Raising a lower bound with batches of operators: 5 electrons in 5 orbitals of the radical [O]B=O with its O1–B and B–O3 bonds stretched to 1.45 Å

The radical BO₂ (SMILES [O]B=O, with its heavy atoms numbered from the left), with its O1–B and B–O3 bonds stretched from 1.24 to 1.45 Å. It lies along z. We keep 5 electrons in 5 localized ROHF/cc-pVDZ orbitals of the doublet, and freeze the other 16. Filled in the mean field: 1 = σ(B–O3), 2 = px(O3). Half filled: 3 = py(O1) − py(O3). Empty: 4 = px(B), 5 = σ*(B–O3).

Let a_p and b_p remove an up and a down electron from orbital p, and E_pq = a_p†a_q + b_p†b_q. Then H = Σ h_pq E_pq + ½ Σ (pq|rs) (E_pq E_rs − δ_qr E_ps) is defined by these rounded integrals, with h_pq = h_qp and (pq|rs) = (qp|rs) = (rs|pq). Any others are set to zero. That can drop small repulsion integrals, apart from their mean field, which we add to h. With that and the rounding, this H is only a model of the active space. Energies are in millihartree.
h11 = −3487, h22 = −2902, h33 = −2242, h44 = −1690, h55 = −2136, h15 = 480, h24 = 295
(11|11) = 813, (11|22) = 640, (11|33) = 439, (11|44) = 431, (11|55) = 658, (22|22) = 712, (22|33) = 428, (22|44) = 366, (22|55) = 544, (33|33) = 475, (33|44) = 345, (33|55) = 398, (44|44) = 463, (44|55) = 429, (55|55) = 584
(12|12) = 72, (13|13) = 35, (14|14) = 21, (15|15) = 160, (23|23) = 18, (24|24) = 61, (25|25) = 29, (34|34) = 4, (35|35) = 14, (45|45) = 41
(11|15) = −130, (11|24) = −63, (22|15) = −155, (22|24) = −126, (33|15) = −70, (33|24) = −43, (44|15) = 37, (44|24) = 28, (55|15) = −74, (55|24) = −39
(12|14) = 3, (12|25) = −23, (12|45) = 35, (13|35) = −15, (14|25) = 18, (14|45) = 21, (15|24) = 76, (23|34) = −5, (25|45) = 4

E₀ is the lowest energy of this finite-basis H for 5 electrons with total spin 1/2. ⟨H⟩ is linear in the moments γ_pq = ⟨E_pq⟩ and Γ(pq|rs) = ⟨E_pq E_rs⟩ − δ_qr γ_ps, the spin-free one- and two-electron reduced density matrices (RDMs). As H is real, we can take the state to be real, with γ_pq = γ_qp and Γ(pq|rs) = Γ(rs|pq) = Γ(qp|sr). Minimizing ⟨H⟩ over all values of the moments that meet a chosen set of necessary conditions is a semidefinite program, and gives a lower bound (the variational 2-RDM method, or bootstrap).

Our operators are the excitations E_pq, the triplet excitations M_pq = √6 b_p†a_q, the singlet pairs S_pq = b_q a_p + b_p a_q, the triplet pairs T_pq = √6 a_q a_p, the hole pairs S† and T†, and c_p = √2 a_p and c†. The square roots only clear fractions. Averaging a state over all directions of its spin leaves γ and Γ unchanged, so we always do so, for trial states too. Then γ and Γ determine the averages of our operators' products, through ⟨a_p†a_q⟩ = γ_pq/2, ⟨a_p†b_r†b_s a_q⟩ = [2Γ(pq|rs) + Γ(ps|rq)]/6 and ⟨a_p†a_r†a_s a_q⟩ = [Γ(pq|rs) − Γ(ps|rq)]/6, and the same with a and b exchanged.

The N-representability conditions that we impose are:
- Sum rules, two for the number of electrons and one for the total spin: Σ γ_pp = 5, Σ_r Γ(pq|rr) = 4γ_pq and Σ Γ(pq|qp) = −4.
- The square O†O has ⟨O†O⟩ ≥ 0 for every real combination O of the operators in a chosen basis, so that their moment matrix ⟨A†B⟩ is positive semidefinite. It has a block for each type of operator, and the constant 1 counts as type E. Complete blocks give the P (S, T), Q (S†, T†) and G (E, M) conditions.

For a cubic operator O, the three-body terms cancel in the anticommutator {O†, O} = O†O + OO†, which we take as its square. So ⟨{O†, O}⟩ ≥ 0 is one more condition on the same moments (Erdahl). Cubic operators in the basis get blocks of their own, with entries ⟨{A†, B}⟩. The blocks Ec and Ma hold the products E_pq c_r (spin 1/2) and M_pq a_r (spin 3/2), and if complete they give the T2 condition. Sc and Ta hold S_pq c_r (spin 1/2) and T_pq a_r (spin 3/2), and give T1. Not all are independent, as S_pq c_r + S_qr c_p + S_rp c_q = 0.

This H is small enough to diagonalize, so we do that first. To make a trial state, we take the main kets of the exact lowest state, and optimize and round their amplitudes. This trial state, which we don't normalize, gives an upper bound. In its kets, pq creates the singlet pair a_p†b_q† + a_q†b_p†, pp creates a_p†b_p†, and a lone p creates a_p†.
ψ = 1000|11 22 3⟩ − 71|22 55 3⟩ − 55|11 44 3⟩ + 51|11 24 3⟩ − 32|15 24 3⟩ − 21|11 55 3⟩ + 18|13 22 5⟩ + 16|11 23 4⟩ + 15|12 45 3⟩ + 9|15 22 3⟩ + 9|15 44 3⟩ − 9|22 44 3⟩ + 4|24 55 3⟩ + 4|44 55 3⟩
Its energy is U ≈ −9425.534, and its correlation energy, counted from its first ket, is 28. The orbitals hold 1.98, 1.98, 1.00, 0.02 and 0.02 electrons. By the gap we mean U minus the lower bound, and by a gain or loss a rise or fall of the lower bound. We also use E₀ to judge our progress and decide when to stop.

We start with every linear and quadratic operator in the basis. The bound is then −9427.731.

For a large molecule, one solve for each operator is too slow, so here we add batches of up to 6. A candidate is an operator or small group that would give its block a negative eigenvalue at the minimizer, and its square is that of the lowest eigenvector. In each round we shortlist up to 80 candidates, by cheap estimates that use ψ. Choices are made before rounding, and ties or very near ties are broken arbitrarily. Gains, losses and computed bounds follow from the rounded gaps, so a very small gain or loss shows as zero. Moments, matrix entries, weights and other diagnostics are each rounded from unrounded values, so they can disagree in the last digits, or show as zero when small. Numbers are computed in floating point unless they are called proved. Proved bounds are rounded outwards, and the windows between them come from the printed numbers, as do percentages. By the minimizer we mean the optimal moments, taken near their analytic centre if they aren't unique.

If a square averages to −v at the minimizer, forcing it up to zero should raise the bound by about kv²/2, where k is its stiffness. A new operator often gains more than that, since it allows other squares too. One extra solve gives the stiffness of every square: 1/k = gᵀ(∇²Φ)⁻¹g, where g is the gradient of that average with respect to the independent moments, and Φ = −μ Σ log det is the interior-point solver's barrier, summed over the blocks and scalar inequalities, at the central path's point with μ = gap/200.

Candidates can overlap, if they push the minimizer the same way. With C_ij = g_iᵀ(∇²Φ)⁻¹g_j, the overlap of two is C_ij/√(C_ii C_jj), and a batch's joint estimate is the maximum of w·v − wᵀCw/2 over weights w ≥ 0. We fill batches in several ways: by violation per operator, by estimate per operator, by whatever adds most to the joint estimate per operator, and by estimate within each of the two most promising blocks, if that gives a full batch that is new. To offset the factors √6, we divide the violations in blocks Ma and Ta by 1.5 before comparing them. We then solve again for each batch and keep the best. The gains of single candidates and pairs are shown only for comparison, and the pairs are mostly those with the lowest and highest overlaps.

The dual solution is a certificate: it writes ⟨H⟩ as the bound plus nonnegative terms, such as weighted squares. A term's slack is its value in ψ, so the slacks add up to the gap and show where the bound, or ψ, falls short. In a tight certificate, an operator's square can therefore have a large weight only if the operator nearly annihilates ψ. A certificate's split into squares isn't unique, so squares that we quote in different places can come from different splits.

Round 1. The gap is 2.197.
Terms with most slack, taking at most one from each block: the square of M15 − 0.53 M55 + 0.32 M24 − 0.32 M11 + … with weight 111 has 0.5; the square of E13 − 0.34 E35 − 0.08 E53 + … with weight 29 has 0.34.
The off-diagonal moments that lower the minimizer's energy most, relative to ψ, are Γ(15|22) = −0.003 (−0.007 in ψ; coefficient −310 in ⟨H⟩, counting every term with this moment), Γ(13|35) = 0.08 (0.03 in ψ; coefficient −30 in ⟨H⟩), Γ(15|24) = −0.161 (−0.154 in ψ; coefficient 152 in ⟨H⟩) and Γ(25|25) = −0.075 (−0.041 in ψ; coefficient 29 in ⟨H⟩).
The candidates in any of the batches:
add | lowest eigenvector of the enlarged matrix | eigenvalue −v | eigenvector's square in ψ | k | kv²/2 | gain
E31c1, E31c5 | E31c5 + 0.08 E31c1 | −0.0070 | 0.010 | 5300 | 0.13 | 0.076
E31c1, E31c5, E35c1 | 0.7 E35c1 − 0.7 E31c5 − 0.1 E31c1 | −0.025 | 0.0079 | 400 | 0.13 | 0.146
M21a5, M54a5 | 0.7 M21a5 − 0.7 M54a5 | −0.0064 | 0.0032 | 16000 | 0.33 | 0.247
M33a5, M51a5 | M51a5 + 0.05 M33a5 | −0.0079 | 0.0062 | 3900 | 0.12 | 0.133
M41a5, M52a5 | 0.9 M41a5 − 0.5 M52a5 | −0.0076 | 0.0027 | 9300 | 0.27 | 0.259
S11c5, S12c4 | 0.9 S11c5 + 0.4 S12c4 | −0.0069 | 0.0012 | 6500 | 0.15 | 0.114
S13c4, S23c5, S35c4 | 0.7 S23c5 + 0.7 S13c4 − 0.05 S35c4 | −0.0084 | 0.010 | 9600 | 0.34 | 0.151
S23c4 | S23c4 | −0.0075 | 0.0085 | 4700 | 0.13 | 0.066
S33c4 | S33c4 | −0.0075 | 0 | 1800 | 0.051 | 0.051
T12a5 | T12a5 | −0.0047 | 0.0010 | 7800 | 0.086 | 0.103
Some pairs of them:
one | other | overlap | gain from both
E31c1, E31c5 | M33a5, M51a5 | −0.32 | 0.231
M33a5, M51a5 | S11c5, S12c4 | 0.67 | 0.161
M33a5, M51a5 | S13c4, S23c5, S35c4 | −0.01 | 0.294
S33c4 | T12a5 | 0.70 | 0.108
The batches:
filled by | candidates | sum of estimates | joint estimate | gain
most violated | E31c1, E31c5, E35c1; S33c4; S23c4; T12a5 | 0.397 | 0.36 | 0.353
highest estimates | M21a5, M54a5; M41a5, M52a5; S23c4; T12a5 | 0.816 | 0.62 | 0.562
best joint estimate | M21a5, M54a5; S23c4; E31c1, E31c5; S33c4 | 0.641 | 0.87 | 0.559
block Sc only | S23c4; S13c4, S23c5, S35c4; S11c5, S12c4 | 0.62 | 0.52 | 0.294
block Ma only | M21a5, M54a5; M41a5, M52a5; M33a5, M51a5 | 0.72 | 0.49 | 0.487
We keep M21a5, M41a5, M52a5, M54a5, S23c4 and T12a5.

Round 2. The gap is 1.635.
Terms with most slack: the square of M15 + 0.23 M24 − 0.16 M55 − 0.08 M51 + … with weight 127 has 0.31; the square of E15 + 0.38 E24 − 0.19 E11 + 0.74 + … with weight 431 has 0.25.
The candidates in any of the batches:
add | eigenvector | −v | in ψ | k | kv²/2 | gain
E13c2, E53c2, E53c4 | 0.7 E13c2 + 0.7 E53c4 − 0.08 E53c2 | −0.014 | 0.0072 | 4300 | 0.42 | 0.225
E31c1, E31c5, E35c1 | 0.7 E31c5 − 0.7 E35c1 + 0.1 E31c1 | −0.025 | 0.0078 | 910 | 0.28 | 0.227
S11c3, S13c5 | 0.9 S13c5 + 0.5 S23c4 − 0.03 S11c3 | −0.0062 | 0.0066 | 11000 | 0.21 | 0.137
S11c3, S13c5, S35c1 | 0.7 S13c5 − 0.7 S35c1 + 0.08 S23c4 − 0.05 S11c3 | −0.020 | 0.0078 | 890 | 0.18 | 0.233
S13c4, S35c2, S35c4 | 0.8 S13c4 − 0.6 S35c2 − 0.08 S35c4 | −0.014 | 0.0065 | 4700 | 0.46 | 0.246
S14c5 | S14c5 | −0.0020 | 0.0018 | 21000 | 0.042 | 0.047
S25c1 | S25c1 | −0.0021 | 0.0018 | 14000 | 0.031 | 0.037
Some pairs of them:
one | other | overlap | gain from both
E13c2, E53c2, E53c4 | S13c4, S35c2, S35c4 | 0.99 | 0.246
E31c1, E31c5, E35c1 | S11c3, S13c5, S35c1 | 0.96 | 0.253
S11c3, S13c5, S35c1 | S25c1 | −0.17 | 0.291
S14c5 | S25c1 | 0.62 | 0.049
The batches:
filled by | candidates | sum of estimates | joint estimate | gain
most violated | E31c1, E31c5, E35c1; S11c3, S13c5, S35c1 | 0.46 | 0.28 | 0.253
highest estimates | S13c4, S35c2, S35c4; E13c2, E53c2, E53c4 | 0.88 | 0.48 | 0.246
best joint estimate | S13c4, S35c2, S35c4; S11c3, S13c5; S25c1 | 0.701 | 0.62 | 0.316
block Sc only | S13c4, S35c2, S35c4; S11c3, S13c5; S14c5 | 0.712 | 0.62 | 0.311
We keep S11c3, S13c4, S13c5, S25c1, S35c2 and S35c4.

Round 3. The gap is 1.319.
The candidates in any of the batches:
add | eigenvector | −v | in ψ | k | kv²/2 | gain
E31c1, E31c5, E35c1, E35c5 | 0.9 E31c5 − 0.4 E35c1 + 0.08 E31c1 − 0.08 E35c5 | −0.0058 | 0.0088 | 6500 | 0.11 | 0.064
M11a5, M21a4, M31a3 | M11a5 − 0.2 M21a4 + 0.04 M31a3 | −0.0066 | 0.0034 | 3800 | 0.083 | 0.087
M12a5 | 0.7 M54a5 − 0.5 M41a5 + 0.4 M52a5 + 0.3 M12a5 + … | −0.0022 | 0.0018 | 10000 | 0.024 | 0.050
M31a5 | M31a5 | −0.0060 | 0.0029 | 3800 | 0.068 | 0.072
M51a2 | M21a5 − 0.2 M54a5 + 0.1 M41a5 − 0.018 M51a2 + … | −0.00072 | 0.0012 | 57000 | 0.015 | 0.033
S11c4 | S25c1 + 0.1 S11c4 | −0.0010 | 0.0010 | 96000 | 0.048 | 0.037
S12c5 | 0.9 S25c1 − 0.3 S12c5 | −0.0017 | 0.00087 | 37000 | 0.053 | 0.051
S15c2 | S25c1 + 0.2 S15c2 | −0.0010 | 0.00051 | 130000 | 0.065 | 0.051
S23c5, S34c1 | 0.6 S23c5 − 0.5 S34c1 + 0.5 S13c4 − 0.3 S35c2 + … | −0.0068 | 0.010 | 1600 | 0.037 | 0.085
S24c3 | 0.9 S23c4 + 0.4 S24c3 + 0.2 S13c5 + … | −0.0055 | 0.0016 | 4800 | 0.073 | 0.088
S34c2 | 0.7 S23c4 − 0.7 S34c2 + 0.1 S13c5 + … | −0.013 | 0.0046 | 620 | 0.052 | 0.088
S55c3 | 0.8 S13c5 + 0.6 S23c4 − 0.03 S11c3 + 0.03 S55c3 | −0.0022 | 0.0066 | 12000 | 0.029 | 0.032
S55c4 | S25c1 − 0.01 S55c4 | −0.00076 | 0.0012 | 150000 | 0.043 | 0.031
Some pairs of them:
one | other | overlap | gain from both
E31c1, E31c5, E35c1, E35c5 | S24c3 | −0.38 | 0.235
S12c5 | S15c2 | 0.99 | 0.051
S15c2 | S34c2 | 0.20 | 0.117
S24c3 | S34c2 | 0.99 | 0.088
The batches:
filled by | candidates | sum of estimates | joint estimate | gain
most violated | S34c2; S24c3; M31a5; S23c5, S34c1; S55c3 | 0.259 | 0.089 | 0.144
highest estimates | S24c3; M31a5; S15c2; S34c2; S12c5; S11c4 | 0.359 | 0.11 | 0.125
best joint estimate | S24c3; E31c1, E31c5, E35c1, E35c5; S15c2 | 0.248 | 0.34 | 0.259
block Ma only | M31a5; M11a5, M21a4, M31a3; M12a5; M51a2 | 0.190 | 0.16 | 0.226
block Sc only | S24c3; S15c2; S34c2; S12c5; S11c4; S55c4 | 0.334 | 0.11 | 0.126
We keep E31c1, E31c5, E35c1, E35c5, S15c2 and S24c3.

Round 4. The gap is 1.060.
Slack in each block or other part of the certificate, leaving out any that rounds to zero: E 0.37, M 0.23, S 0.01, S† 0.03, T† 0.02, Ec 0.11, Ma 0.19, Sc 0.10.
Terms with most slack: the square of E15 + 0.4 E24 − 0.17 E22 + 0.53 + … with weight 430 has 0.22; the square of M15 + 0.44 M24 − 0.1 M44 − 0.09 M55 + … with weight 138 has 0.18.
The candidates in any of the batches:
add | eigenvector | −v | in ψ | k | kv²/2 | gain
E13c3 | E13c3 | −0.0013 | 0 | 36000 | 0.030 | 0.026
E32c4 | 0.8 E31c5 − 0.5 E35c1 + 0.3 E32c4 + 0.06 E31c1 + … | −0.0010 | 0.0040 | 56000 | 0.028 | 0.022
M11a2, M12a5 | 0.8 M41a5 − 0.4 M11a2 − 0.3 M54a5 − 0.2 M12a5 + … | −0.0016 | 0.0015 | 23000 | 0.029 | 0.049
M14a5 | 0.8 M41a5 − 0.4 M52a5 + 0.4 M21a5 + 0.012 M14a5 + … | −0.00048 | 0.0014 | 60000 | 0.007 | 0.015
M31a5 | M31a5 | −0.0019 | 0.0029 | 8900 | 0.016 | 0.019
M51a2 | M21a5 − 0.2 M54a5 + 0.2 M41a5 − 0.021 M51a2 + … | −0.0011 | 0.0015 | 83000 | 0.050 | 0.068
M51a4 | 0.7 M21a5 − 0.5 M52a5 + 0.5 M41a5 − 0.2 M51a4 + … | −0.00031 | 0.0012 | 70000 | 0.003 | 0.008
S15c3 | 0.8 S23c4 + 0.4 S13c5 + 0.3 S24c3 + 0.1 S15c3 + … | −0.00022 | 0.0011 | 340000 | 0.008 | 0.011
S22c1, S55c1 | S55c1 + 0.03 S22c1 | −0.0039 | 0.0012 | 7600 | 0.058 | 0.030
S22c3 | 0.9 S23c4 + 0.4 S24c3 + 0.2 S13c5 − 0.016 S22c3 + … | −0.00083 | 0.0014 | 77000 | 0.027 | 0.037
S33c2 | 0.9 S25c1 + 0.5 S33c2 + 0.1 S15c2 | −0.00056 | 0.00061 | 12000 | 0.002 | 0.008
S33c4 | S33c4 | −0.0030 | 0 | 9100 | 0.041 | 0.037
S44c3 | 0.9 S23c4 + 0.4 S24c3 + 0.2 S13c5 + 0.016 S44c3 + … | −0.00081 | 0.0014 | 77000 | 0.025 | 0.036
Some pairs of them:
one | other | overlap | gain from both
E32c4 | S22c1, S55c1 | −0.06 | 0.052
M14a5 | M51a4 | 0.67 | 0.017
S22c3 | S44c3 | 1.00 | 0.066
S33c2 | S33c4 | −0.55 | 0.074
The batches:
filled by | candidates | sum of estimates | joint estimate | gain
most violated | S33c4; S22c1, S55c1; E13c3; M31a5; E32c4 | 0.173 | 0.13 | 0.102
highest estimates | M51a2; S33c4; E13c3; S22c1, S55c1; S22c3 | 0.206 | 0.15 | 0.143
best joint estimate | M51a2; E13c3; S22c3; E32c4; S33c2; S33c4 | 0.178 | 0.23 | 0.196
block Sc only | S33c4; S22c1, S55c1; S22c3; S44c3; S15c3 | 0.159 | 0.10 | 0.164
block Ma only | M51a2; M31a5; M11a2, M12a5; M14a5; M51a4 | 0.105 | 0.089 | 0.137
We keep E13c3, E32c4, M51a2, S22c3, S33c2 and S33c4. Since E32c4 takes an electron from the nearly empty px(B), and its adjoint puts an electron into the nearly full px(O3), both nearly annihilate ψ, and its square averages to only 0.0085 there. The new certificate has E32c4 in the square of E31c5 − 0.75 E35c1 + 0.36 E32c4 + 0.07 E31c1 + …, with weight 21, and its cross terms with E32c4 supply 16 of the coefficient 70 of Γ(12|54) in ⟨H⟩.

Round 5. The gap is 0.864.
The candidates in any of the batches:
add | eigenvector | −v | in ψ | k | kv²/2 | gain
E34c2 | 0.7 E31c5 − 0.6 E35c1 + 0.4 E32c4 − 0.3 E34c2 + … | −0.0012 | 0.0018 | 37000 | 0.027 | 0.043
M12a5 | 0.7 M41a5 − 0.4 M52a5 − 0.4 M54a5 − 0.3 M12a5 + … | −0.0012 | 0.0014 | 16000 | 0.012 | 0.023
M33a5, M41a2, M41a4, M51a5 | M51a5 + 0.3 M41a4 + 0.03 M33a5 − 0.012 M41a2 | −0.0027 | 0.0013 | 9800 | 0.036 | 0.048
M51a4 | 0.7 M52a5 − 0.4 M41a5 + 0.4 M51a4 − 0.4 M54a5 + … | −0.00092 | 0.0014 | 16000 | 0.007 | 0.018
S11c2, S11c4 | 0.7 S25c1 + 0.6 S15c2 − 0.3 S11c4 + 0.03 S33c4 + … | −0.00067 | 0.00010 | 190000 | 0.043 | 0.068
S11c5, S22c5 | S11c5 − 0.3 S22c5 | −0.0029 | 0.00043 | 4000 | 0.017 | 0.013
S15c3 | 0.8 S23c4 + 0.4 S13c5 + 0.4 S24c3 + 0.2 S15c3 + … | −0.00042 | 0.00076 | 440000 | 0.039 | 0.039
S22c4 | 0.8 S33c2 + 0.5 S22c4 − 0.3 S33c4 − 0.2 S15c2 + … | −0.0013 | 0.00021 | 1000 | 0.001 | 0.002
S35c1 | 0.8 S23c4 + 0.4 S24c3 + 0.3 S13c5 − 0.2 S35c1 + … | −0.00049 | 0.00086 | 280000 | 0.034 | 0.039
S35c1, S55c3 | 0.7 S23c4 + 0.4 S13c5 − 0.4 S35c1 + 0.3 S24c3 + … | −0.0011 | 0.00079 | 100000 | 0.061 | 0.098
S44c3 | 0.9 S23c4 + 0.5 S24c3 + 0.1 S13c5 + 0.015 S44c3 + … | −0.00071 | 0.0011 | 73000 | 0.018 | 0.036
S55c3 | 0.9 S23c4 + 0.4 S24c3 + 0.3 S13c5 + 0.005 S55c3 + … | −0.000072 | 0.0013 | 720000 | 0.002 | 0.004
Some pairs of them:
one | other | overlap | gain from both
S11c5, S22c5 | S35c1, S55c3 | −0.26 | 0.116
S11c5, S22c5 | S55c3 | 0.06 | 0.017
S15c3 | S35c1 | 0.99 | 0.039
S15c3 | S35c1, S55c3 | 0.80 | 0.098
The batches:
filled by | candidates | sum of estimates | joint estimate | gain
most violated | S11c5, S22c5; S22c4; E34c2; M12a5; S44c3 | 0.075 | 0.10 | 0.115
highest estimates | S15c3; S35c1; E34c2; S11c2, S11c4; S44c3 | 0.161 | 0.11 | 0.173
best joint estimate | S15c3; S11c2, S11c4; S35c1, S55c3; S22c4 | 0.144 | 0.15 | 0.192
block Sc only | S15c3; S35c1; S11c2, S11c4; S44c3; S55c3 | 0.136 | 0.091 | 0.201
block Ma only | M12a5; M33a5, M41a2, M41a4, M51a5; M51a4 | 0.055 | 0.035 | 0.059
We keep S11c2, S11c4, S15c3, S35c1, S44c3 and S55c3.

Round 6. The gap is 0.663.
The candidates in any of the batches:
add | eigenvector | −v | in ψ | k | kv²/2 | gain
E34c2 | 0.7 E31c5 − 0.6 E35c1 + 0.3 E32c4 − 0.2 E34c2 + … | −0.00050 | 0.0027 | 88000 | 0.011 | 0.008
M11a4 | M21a5 − 0.1 M11a4 − 0.1 M54a5 − 0.07 M41a5 + … | −0.00015 | 0.0010 | 580000 | 0.007 | 0.010
M12a5 | M21a5 − 0.2 M54a5 − 0.1 M41a5 + 0.07 M12a5 + … | −0.000050 | 0.0010 | 680000 | 0.001 | 0.003
M14a5 | M21a5 − 0.2 M54a5 − 0.04 M41a5 + 0.001 M14a5 + … | −0.0000057 | 0.0010 | 2800000 | <0.001 | 0.000
M31a5 | M31a5 | −0.00094 | 0.0029 | 11000 | 0.005 | 0.005
M31a5, M32a4 | M31a5 + 0.3 M32a4 | −0.0018 | 0.0015 | 16000 | 0.026 | 0.031
M51a4 | M21a5 − 0.3 M54a5 + 0.09 M52a5 + 0.08 M51a4 + … | −0.000054 | 0.0010 | 1000000 | 0.001 | 0.004
S14c5 | 0.8 S14c5 + 0.5 S15c2 − 0.3 S11c4 + … | −0.00076 | 0.00090 | 23000 | 0.007 | 0.007
S22c1, S33c1, S44c1, S55c1 | S55c1 + 0.2 S33c1 − 0.1 S44c1 + 0.015 S22c1 | −0.0039 | 0.00009 | 9000 | 0.068 | 0.055
S22c1, S55c1 | S55c1 + 0.023 S22c1 | −0.0024 | 0.00065 | 8800 | 0.025 | 0.031
S22c4 | 0.7 S33c2 + 0.7 S22c4 − 0.2 S33c4 − 0.1 S11c4 + … | −0.0034 | 0.00019 | 700 | 0.004 | 0.006
S44c2 | 0.9 S33c4 + 0.3 S44c2 + 0.2 S33c2 + 0.1 S25c1 + … | −0.0013 | 0.00036 | 1600 | 0.001 | 0.007
S55c4 | 0.8 S25c1 + 0.5 S15c2 − 0.3 S11c4 − 0.004 S55c4 + … | −0.000057 | 0.000041 | 2200000 | 0.004 | 0.007
Some pairs of them:
one | other | overlap | gain from both
E34c2 | S22c4 | 0.06 | 0.014
M12a5 | M51a4 | 0.58 | 0.005
S22c1, S55c1 | S55c4 | −0.24 | 0.039
S22c4 | S44c2 | 0.98 | 0.011
The batches:
filled by | candidates | sum of estimates | joint estimate | gain
most violated | S22c4; S44c2; S22c1, S55c1; S14c5; M31a5 | 0.042 | 0.032 | 0.091
highest estimates | S22c1, S33c1, S44c1, S55c1; M31a5, M32a4 | 0.094 | 0.069 | 0.064
best joint estimate | S22c1, S33c1, S44c1, S55c1; S55c4; E34c2 | 0.083 | 0.091 | 0.066
block Sc only | S22c1, S33c1, S44c1, S55c1; S14c5; S22c4 | 0.079 | 0.075 | 0.081
block Ma only | M31a5, M32a4; M11a4; M51a4; M12a5; M14a5 | 0.035 | 0.029 | 0.044
We keep M31a5, S14c5, S22c1, S22c4, S44c2 and S55c1. Since M31a5 takes an electron from the nearly empty σ*(B–O3), and its adjoint puts an electron into the nearly full σ(B–O3), both nearly annihilate ψ, and its square averages to only 0.0029 there.

Round 7. The gap is 0.572.
Slack by part: E 0.26, M 0.06, S 0.01, S† 0.01, Ma 0.06, Sc 0.17.
The candidates in any of the batches:
add | eigenvector | −v | in ψ | k | kv²/2 | gain
M14a5 | 0.9 M21a5 − 0.2 M54a5 + 0.2 M41a5 + 0.007 M14a5 + … | −0.00012 | 0.0011 | 430000 | 0.003 | 0.006
M32a4 | 0.9 M31a5 + 0.4 M32a4 | −0.0012 | 0.0011 | 55000 | 0.040 | 0.025
M33a5, M41a2, M41a4, M51a5 | M51a5 + 0.3 M41a4 + 0.03 M33a5 − 0.011 M41a2 | −0.0010 | 0.0012 | 54000 | 0.027 | 0.027
S15c4 | 0.9 S14c5 + 0.3 S15c4 − 0.2 S22c4 + 0.2 S25c1 + … | −0.00026 | 0.00049 | 170000 | 0.006 | 0.014
S24c5 | S55c1 − 0.1 S24c5 + … | −0.00033 | 0.00036 | 150000 | 0.008 | 0.009
S33c1 | 0.9 S55c1 + 0.5 S33c1 + … | −0.0016 | 0.00050 | 3400 | 0.004 | 0.004
S44c1 | S55c1 − 0.1 S44c1 + … | −0.00076 | 0.000086 | 59000 | 0.017 | 0.019
S45c1 | 0.8 S14c5 − 0.4 S45c1 + 0.2 S25c1 − 0.2 S22c4 + … | −0.00046 | 0.00086 | 57000 | 0.006 | 0.014
S45c2 | S55c1 + 0.2 S45c2 + … | −0.00050 | 0.00024 | 120000 | 0.015 | 0.014
S55c2 | 0.7 S33c2 + 0.7 S14c5 − 0.2 S22c4 + 0.2 S55c2 + … | −0.00061 | 0.00048 | 19000 | 0.004 | 0.019
S55c4 | 0.8 S22c4 − 0.6 S14c5 − 0.3 S15c2 + 0.015 S55c4 + … | −0.00068 | 0.00029 | 30000 | 0.007 | 0.019
Some pairs of them:
one | other | overlap | gain from both
M33a5, M41a2, M41a4, M51a5 | S24c5 | −0.66 | 0.064
S15c4 | S45c1 | 0.98 | 0.014
S24c5 | S45c2 | 0.95 | 0.016
S45c1 | S55c4 | 0.00 | 0.029
The batches:
filled by | candidates | sum of estimates | joint estimate | gain
most violated | S33c1; M32a4; S44c1; S55c4; S55c2; S45c2 | 0.087 | 0.058 | 0.066
highest estimates | M32a4; S44c1; S45c2; S24c5; S55c4; S45c1 | 0.093 | 0.056 | 0.065
best joint estimate | M32a4; S44c1; M33a5, M41a2, M41a4, M51a5 | 0.084 | 0.12 | 0.089
block Ma only | M32a4; M33a5, M41a2, M41a4, M51a5; M14a5 | 0.070 | 0.052 | 0.035
block Sc only | S44c1; S45c2; S24c5; S55c4; S45c1; S15c4 | 0.059 | 0.032 | 0.046
We keep M32a4, M33a5, M41a2, M41a4, M51a5 and S44c1.

Round 8. The gap is 0.483.
Terms with most slack: the square of E15 + 0.34 E24 − 0.14 E22 + 0.36 + … with weight 481 has 0.21; the square of M51a5 + 0.3 M41a4 + 0.03 M33a5 + … with weight 65 has 0.07.
The candidates in any of the batches:
add | eigenvector | −v | in ψ | k | kv²/2 | gain
M12a4 | M51a5 + 0.3 M41a4 − 0.08 M12a4 + … | −0.000034 | 0.0010 | 1500000 | 0.001 | 0.002
M21a2 | M51a5 − 0.2 M21a2 + 0.2 M41a4 + … | −0.00020 | 0.00093 | 380000 | 0.008 | 0.010
M21a4 | M51a5 + 0.3 M41a4 + 0.03 M21a4 + … | −0.000030 | 0.0010 | 1500000 | 0.001 | 0.001
M24a5, M44a5 | M51a5 + 0.3 M41a4 + 0.09 M44a5 + … | −0.000069 | 0.0010 | 940000 | 0.002 | 0.003
M42a5 | 0.9 M51a5 + 0.4 M41a4 + 0.07 M42a5 + … | −0.000013 | 0.00095 | 1300000 | <0.001 | 0.000
S11c5 | S55c1 − 0.1 S44c1 − 0.1 S11c5 + … | −0.000065 | 0.000076 | 530000 | 0.001 | 0.002
S12c4 | S55c1 − 0.1 S44c1 + 0.08 S12c4 + … | −0.00010 | 0.00011 | 1100000 | 0.006 | 0.006
S14c2 | 0.9 S55c1 + 0.3 S14c2 − 0.1 S44c1 + … | −0.00034 | 0.00019 | 120000 | 0.007 | 0.014
S22c5 | S55c1 − 0.1 S44c1 − 0.03 S22c5 + … | −0.000060 | 0.000085 | 1500000 | 0.003 | 0.003
S22c5, S24c1 | 0.8 S55c1 − 0.5 S24c1 + 0.3 S22c5 − 0.1 S44c1 + … | −0.00074 | 0.00039 | 29000 | 0.008 | 0.019
S24c1 | S55c1 − 0.1 S44c1 − 0.09 S24c1 + … | −0.00019 | 0.00018 | 390000 | 0.007 | 0.010
S33c1 | 0.9 S55c1 + 0.4 S33c1 − 0.1 S44c1 + … | −0.00059 | 0.000056 | 4800 | 0.001 | 0.000
S45c1 | 0.7 S14c5 + 0.4 S25c1 − 0.4 S45c1 − 0.3 S15c2 + … | −0.00044 | 0.00094 | 19000 | 0.002 | 0.003
S55c2 | 0.9 S14c5 + 0.4 S33c2 + 0.2 S25c1 + 0.1 S55c2 + … | −0.00028 | 0.00061 | 75000 | 0.003 | 0.007
S55c4 | 0.7 S14c5 − 0.6 S22c4 + 0.3 S15c2 − 0.015 S55c4 + … | −0.00058 | 0.00037 | 52000 | 0.009 | 0.015
T14a5 | T14a5 + 0.2 T12a5 | −0.00011 | 0.0010 | 37000 | <0.001 | 0.000
Some pairs of them:
one | other | overlap | gain from both
M21a2 | S55c4 | 0.04 | 0.026
M21a2 | T14a5 | −0.18 | 0.010
S12c4 | S24c1 | 0.93 | 0.014
S14c2 | S24c1 | 0.93 | 0.014
The batches:
filled by | candidates | sum of estimates | joint estimate | gain
most violated | S33c1; S55c4; S45c1; S22c5, S24c1; S14c2 | 0.027 | 0.016 | 0.034
highest estimates | S55c4; M21a2; S24c1; S14c2; S12c4; S55c2 | 0.040 | 0.021 | 0.040
best joint estimate | S55c4; M21a2; S24c1; T14a5; S33c1; S11c5 | 0.026 | 0.023 | 0.034
block Sc only | S55c4; S24c1; S14c2; S12c4; S55c2; S22c5 | 0.035 | 0.013 | 0.033
block Ma only | M21a2; M24a5, M44a5; M12a4; M21a4; M42a5 | 0.012 | 0.008 | 0.018
We keep M21a2, S12c4, S14c2, S24c1, S55c2 and S55c4.

With 48 operators added, the bound is −9425.977 and the gap is 0.443. We stop here to keep the program small.

Gains from completing one block: Ec → 0.125; Ma → 0.021; Sc → 0.041; Ta → 0.000.
Completing every cubic block would leave a gap of 0.307.

The sum-of-squares certificate for the conditions that we chose, rounded to rational numbers and verified in exact arithmetic, proves E₀ ≥ −9425.977. These are some of its main squares:
weight | operator | slack
516 | E15 + 0.18 E24 − 0.14 E22 + 0.4 + … | 0.184
151 | S13c5 + 0.82 S15c3 + 0.68 S35c1 + 0.3 S23c4 + … | 0.007
127 | S14c2 + 0.99 S12c4 + 0.99 S24c1 + 0.06 S55c1 + … | <0.0001
82 | S25c1 + 0.75 S15c2 − 0.42 S11c4 + 0.18 S22c4 + … | 0.003
78 | S35c1 − 0.93 S23c4 + 0.56 S15c3 − 0.42 S24c3 + … | 0.036
69 | S55c1 − 0.17 S24c1 − 0.16 S12c4 − 0.11 S44c1 + … | 0.006

With the trial state, we have proved −9425.977 ≤ E₀ ≤ −9425.533, a window of 0.444, or 1.6% of ψ's correlation energy. Our earlier diagonalization gave E₀ ≈ −9425.565, so the lower bound is off by 0.412 and the upper by 0.032.